Weighted cluster bounds for the Hubbard model on a chain with triangles, four-rings and four sites per cell at n = 13/8

Spin-½ electrons move on an infinite one-dimensional lattice with sites A, B, C and D in each cell. Each cell's bonds, with the far end's cell offset in brackets, are of five types:
  α: A–B, A–D
  β: B–C, C–D
  γ: B–D
  δ: A–B(1), D–A(1)
  ζ: B–D(1)
Coordination numbers are 4 for A, 5 for B and D, and 2 for C.

  H = −Σ_bonds t T_ij + Σ_sites U d_i,

with T_ij = Σ_σ (c†_iσ c_jσ + h.c.), n_i = n_i↑ + n_i↓ and d_i = n_i↑ n_i↓. Here t = 1 and U = 8. There are n = 13/8 electrons per site, or 13/2 per cell, and e is the ground-state energy per site. How well do clusters of 2 to 8 sites, and stars, bound e from below?

Bounds are rounded outwards (lower ones down, upper ones up), and levels are rounded down unless marked “about”; a tiny safety margin can shift even round values. Unless stated otherwise, gaps and percentages come from the printed numbers.

Single bonds. Sharing each site's terms equally among its bonds writes H − μ Σ n_i, with μ = 11.2, as a sum of two-site operators h.
  α, 2 per cell (1 = A, 2 = B): h = −T_12 + 2 d_1 + 1.6 d_2 − 2.8 n_1 − 2.24 n_2. With N = 0 to 4 electrons the lowest levels are 0, −2.52 − 0.04√674 ≥ −3.5585, −6.3456, −5.76 − 0.04√629 ≥ −6.7632 and −6.48.
  β, 2 per cell (1 = B, 2 = C): h = −T_12 + 1.6 d_1 + 4 d_2 − 2.24 n_1 − 5.6 n_2. The levels are 0, −3.92 − 0.04√2389 ≥ −5.8751, −9.1721, −8.96 − 0.04√769 ≥ −10.0693 and −10.08.
  γ, 1 per cell (1 = B, 2 = D): h = −T_12 + 1.6(d_1 + d_2) − 2.24(n_1 + n_2). The levels are 0, −3.24, −3.68 − 0.4√29 ≥ −5.8341, −6.12 and −5.76.
  δ, 2 per cell (1 = A, 2 = B): the same h as α.
  ζ, 1 per cell (1 = B, 2 = D): the same h as γ.
A cell has ⟨Σ n_i⟩ = 6.5, so e ≥ [2 × (−6.7632) + 2 × (−10.08) − 6.12 + 2 × (−6.7632) − 6.12 + 11.2 × 6.5]/4 = 3.3368.

Stars. Give each site its own terms, with μ = 9, and half of each of its bonds. Its neighbours then enter through a single orbital 2, with hopping ½√(Σt²).
  A: Σt² = 4 × 1², so h = −T_12 + 8 d_1 − 9 n_1, with lowest levels 0, −4.5 − 0.5√85 ≥ −9.1098, −11.0628, −9.5 − 0.5√5 ≥ −10.6181 and −10 for N = 0 to 4.
  B and D: Σt² = 5 × 1², so h = −√1.25 T_12 + 8 d_1 − 9 n_1, with lowest levels 0, −4.5 − 0.5√86 ≥ −9.1369, −11.2395, −9.5 − 0.5√6 ≥ −10.7248 and −10 for N = 0 to 4.
  C: Σt² = 2 × 1², so h = −√0.5 T_12 + 8 d_1 − 9 n_1, with lowest levels 0, −4.5 − 0.5√83 ≥ −9.0553, −10.6449, −9.5 − 0.5√3 ≥ −10.3661 and −10 for N = 0 to 4.
So e ≥ [−11.0628 + 2 × (−11.2395) − 10.6449 + 9 × 6.5]/4 ≥ 3.5783.

Upper bounds come from trial states. Uncorrelated sites, filled at random so as to minimize just the on-site terms, have energy 5. A Hartree–Fock state in a tripled cell (local spins up to 0.20, hardly any net spin) gives e ≤ 4.2421. Matrix-product states of bond dimension 16, 40 and 100 give e ≤ 4.1814, 4.1487 and 4.1384. A gap is the distance from a lower bound to 4.1384, relative to the energy 5 − 4.1384 = 0.8616 gained over the uncorrelated sites.

Anderson's clusters. Averaging a ground state over the lattice's symmetries keeps its energy and gives equivalent terms equal means. The equivalent sites are B ~ D. So if a cluster operator h has the same total coefficient, for each type of term, as one cell of H − μ Σ n_i, then 4e − 6.5μ = ⟨h⟩, which is at least the lowest level λ of h over all sectors of particle number and Sᶻ. Each bound has its own best μ, and a cluster's means refer to a mixture of the lowest states of h with the right density. Several clusters (I, II, …) may share h, and then their λ add. In equal sharing, each of them counts once for every symmetric copy that it has per cell. The table gives the lower bound on e when each total is shared equally, and when the shares are optimized. Sites are named by position, so B1 is site B of cell 1.
row | sites | shape | bonds | largest sector | equal weights | optimized | gap | seconds
(a) | A0 B0 D0; A0 B1 C1; A0 B0 D1 | triangle; path; path | 2α 1γ; 1β 1δ; 1α 1ζ | 9 | 3.5270 | 3.7265 | 48% | 0.2
(b) | B0 C0 D0; A0 B0 B1; B0 C0 D1 | triangle; path; path | 2β 1γ; 1α 1δ; 1β 1ζ | 9 | 3.5585 | 3.6587 | 56% | 0.2
(c) | A0 B0 B1 D1; A0 B0 C0 D0 | 4-ring; two triangles | 1α 1γ 1δ 1ζ; 2α 2β 1γ | 36 | 3.6579 | 3.8611 | 32% | 0.2
(d) | A0 B0 B1 C1 D1 | triangle, 4-ring | 1α 2β 1γ 1δ 1ζ | 100 | 3.7025 | 3.7144 | 49% | 0.1
(e) | A0 B0 C0 D0 A1 D1 | two triangles, 4-ring | 3α 2β 1γ 1δ 1ζ | 400 | 3.8495 | 3.9397 | 23% | 0.4
(f) | A0 A1 B1 C1 D1 D2 | two triangles, two dangling sites | 2α 2β 1γ 1δ 1ζ | 400 | 3.8304 | 3.9573 | 21% | 0.4
(g) | A0 B0 C0 D0 A1 B1 D1 | three triangles, three 4-rings | 4α 2β 2γ 2δ 1ζ | 1225 | 3.9361 | 3.9690 | 20% | 1
(h) | A0 B0 A1 B1 C1 D1 A2 | two triangles, 4-ring, one dangling site | 3α 2β 1γ 2δ 1ζ | 1225 | 3.9251 | 3.9758 | 19% | 1
(i) | A0 B0 C0 D0 A1 B1 C1 D1 | four triangles, three 4-rings | 4α 4β 2γ 2δ 1ζ | 4900 | 3.9608 | 3.9753 | 19% | 8
(j) | A0 B0 A1 B1 C1 D1 A2 D2 | two triangles, two 4-rings | 4α 2β 1γ 2δ 2ζ | 4900 | 3.8938 | 3.9955 | 17% | 10
With equal weights (j) loses to some smaller cluster. Optimized, (g) with 7 sites beats every equal-weight row. At equal size, optimized (f) beats (e), (h) beats (g) and (j) beats (i) despite having fewer bonds.

Number the sites as listed, from 1. Row (a) has bonds α 12 13, γ 23 in I, β 23, δ 12 in II and α 12, ζ 23 in III. Its optimized weights, at μ = 10.23, round to
  h on I = −1.82(T_12 + T_13)/2 − T_23 − 0.83 n_1 − 2(n_2 + n_3)/2.
  h on II = −2 T_23 − 2 T_12 + 3.26 d_1 + 3.62 d_2 + 8 d_3 − 4.64 n_1 − 5.38 n_2 − 10.23 n_3.
  h on III = −0.18 T_12 − T_23 + 4.74 d_1 + 8.02 d_2 + 4.36 d_3 − 4.76 n_1 − 8.38 n_2 − 4.7 n_3.
With 0, 1, 2, … electrons the lowest levels are about 0.00, −2.83, −5.657, −5.659, −5.660, −5.660, −5.660 on I; 0.00, −11.03, −18.93, −23.89, −26.696, −26.697, −25.62 on II; 0.00, −8.64, −13.75, −18.48, −19.229, −19.233, −18.56 on III. The proved minima give e ≥ [−5.6601 − 26.6973 − 19.2335 + 10.23 × 6.5]/4 ≥ 3.7260. A separate certificate, not shown, has less rounded coefficients, and its own minima over all particle numbers give 3.7265.

Row (e) has bonds α 12 14 56, β 23 34, γ 24, δ 45, ζ 26. Its optimized weights, at μ = 9.63, round to
  h = −0.72 T_12 − 0.83 T_14 − 0.45 T_56 − 0.96 T_23 − 1.04 T_34 − T_24 − 2 T_45 − T_26 + 0.73 d_1 + 7.27 d_5 + 4.7 d_2 + 7.19 d_4 + 4.11 d_6 + 8 d_3 − 1.22 n_1 − 8.41 n_5 − 5.8 n_2 − 8.92 n_4 − 4.54 n_6 − 9.63 n_3.
The levels are about 0.00, −11.46, −21.71, −29.81, −36.06, −40.68, −43.65, −45.29, −46.65, −46.839, −46.837, −46.22, −45.04. The proved minimum gives e ≥ [−46.8387 + 9.63 × 6.5]/4 ≥ 3.9390. A separate certificate with less rounded coefficients gives 3.9397.

Row (f) has bonds α 23 25, β 34 45, γ 35, δ 13, ζ 36. Its optimized weights, at μ = 9.95, round to
  h = −1.21 T_23 − 0.79 T_25 − 1.12 T_34 − 0.88 T_45 − T_35 − 2 T_13 − T_36 + 4.3 d_1 + 3.7 d_2 + 12.74 d_3 + 0.28 d_5 + 2.98 d_6 + 8 d_4 − 5.38 n_1 − 4.57 n_2 − 15.47 n_3 − 0.98 n_5 − 3.45 n_6 − 9.95 n_4.
The levels are about 0.00, −16.33, −26.94, −34.15, −38.82, −42.41, −45.50, −47.47, −48.72, −48.846, −48.845, −48.64, −47.60. The proved minimum gives e ≥ [−48.8463 + 9.95 × 6.5]/4 ≥ 3.9571. A separate certificate with less rounded coefficients gives 3.9573.

Row (h) has bonds α 12 34 36, β 45 56, γ 46, δ 14 67, ζ 26. In its certificate, at μ = 9.86, h is the sum over rows of the coefficient times the average of the operators.
operators | equal share | mean at equal shares (uncertified) | optimized coefficient, rounded
T_ij on α bonds, total −2:
  T_12 | 1/3 | 0.72 | −0.19
  T_34 | 1/3 | 0.40 | −0.9
  T_36 | 1/3 | 0.47 | −0.91
T_ij on β bonds, total −2:
  T_45 | 1/2 | 0.21 | −0.99
  T_56 | 1/2 | 0.28 | −1.01
T_ij on δ bonds, total −2:
  T_14 | 1/2 | 0.91 | −0.77
  T_67 | 1/2 | 0.92 | −1.23
d_i on A, total 8:
  d_1 | 1/3 | 0.48 | 2.09
  d_3 | 1/3 | 0.60 | 1.85
  d_7 | 1/3 | 0.58 | 4.06
d_i on B and D, total 16:
  d_2 | 1/3 | 0.66 | 3.4
  d_4 | 1/3 | 0.54 | 2.3
  d_6 | 1/3 | 0.45 | 10.3
n_i on A, total −9.86:
  n_1 | 1/3 | 1.45 | −2.53
  n_3 | 1/3 | 1.60 | −2.57
  n_7 | 1/3 | 1.57 | −4.76
n_i on B and D, total −19.72:
  n_2 | 1/3 | 1.66 | −3.99
  n_4 | 1/3 | 1.53 | −3.54
  n_6 | 1/3 | 1.42 | −12.19
The terms that leave no choice add −T_46 − T_26 + 8 d_5 − 9.86 n_5.
The levels are about 0.00, −13.09, −23.36, −29.32, −33.93, −37.83, −41.09, −43.51, −45.60, −47.06, −48.12, −48.190, −48.186, −47.69, −46.88. The proved minimum gives e ≥ [−48.1896 + 9.86 × 6.5]/4 = 3.9751. A separate certificate with less rounded coefficients gives 3.9758. Equal weights let ⟨T_12⟩ exceed ⟨T_34⟩ by 0.32, and the optimum brings both to about 0.53.

Reweighting (h) gains 0.0507, or 24% of its gap at equal weights. By the unrounded bounds of separate runs, reweighting only n_i gives 39% of that gain, only d_i gives 34% and only T_ij gives 29%. Reweighting all but n_i gives 77%, all but d_i gives 82% and all but T_ij gives 61%.

The gap 0.1626 of (h) splits among the terms of H by the difference of their uncertified means:
term | coefficient per site | mean in the bound | in the best trial state | part of the gap
T_ij on α bonds | −0.5 | 0.52805 | 0.51005 | 0.0090
T_ij on β bonds | −0.5 | 0.29651 | 0.36551 | −0.0345
T_ij on γ bonds | −0.25 | 0.22650 | 0.12900 | 0.0244
T_ij on δ bonds | −0.5 | 0.82845 | 0.60709 | 0.1107
T_ij on ζ bonds | −0.25 | 0.81045 | 0.58140 | 0.0573
d_i on A | 2 | 0.56859 | 0.58351 | 0.0298
d_i on B and D | 4 | 0.54649 | 0.57016 | 0.0947
d_i on C | 2 | 0.86925 | 0.80484 | −0.1288

Result: 3.9955 ≤ e ≤ 4.1384, a gap of 17%. The lower bound comes from row (j), by a separate certificate that is not shown. The best mean-field energy found, 4.2421, is too high by 0.1037 to 0.2466.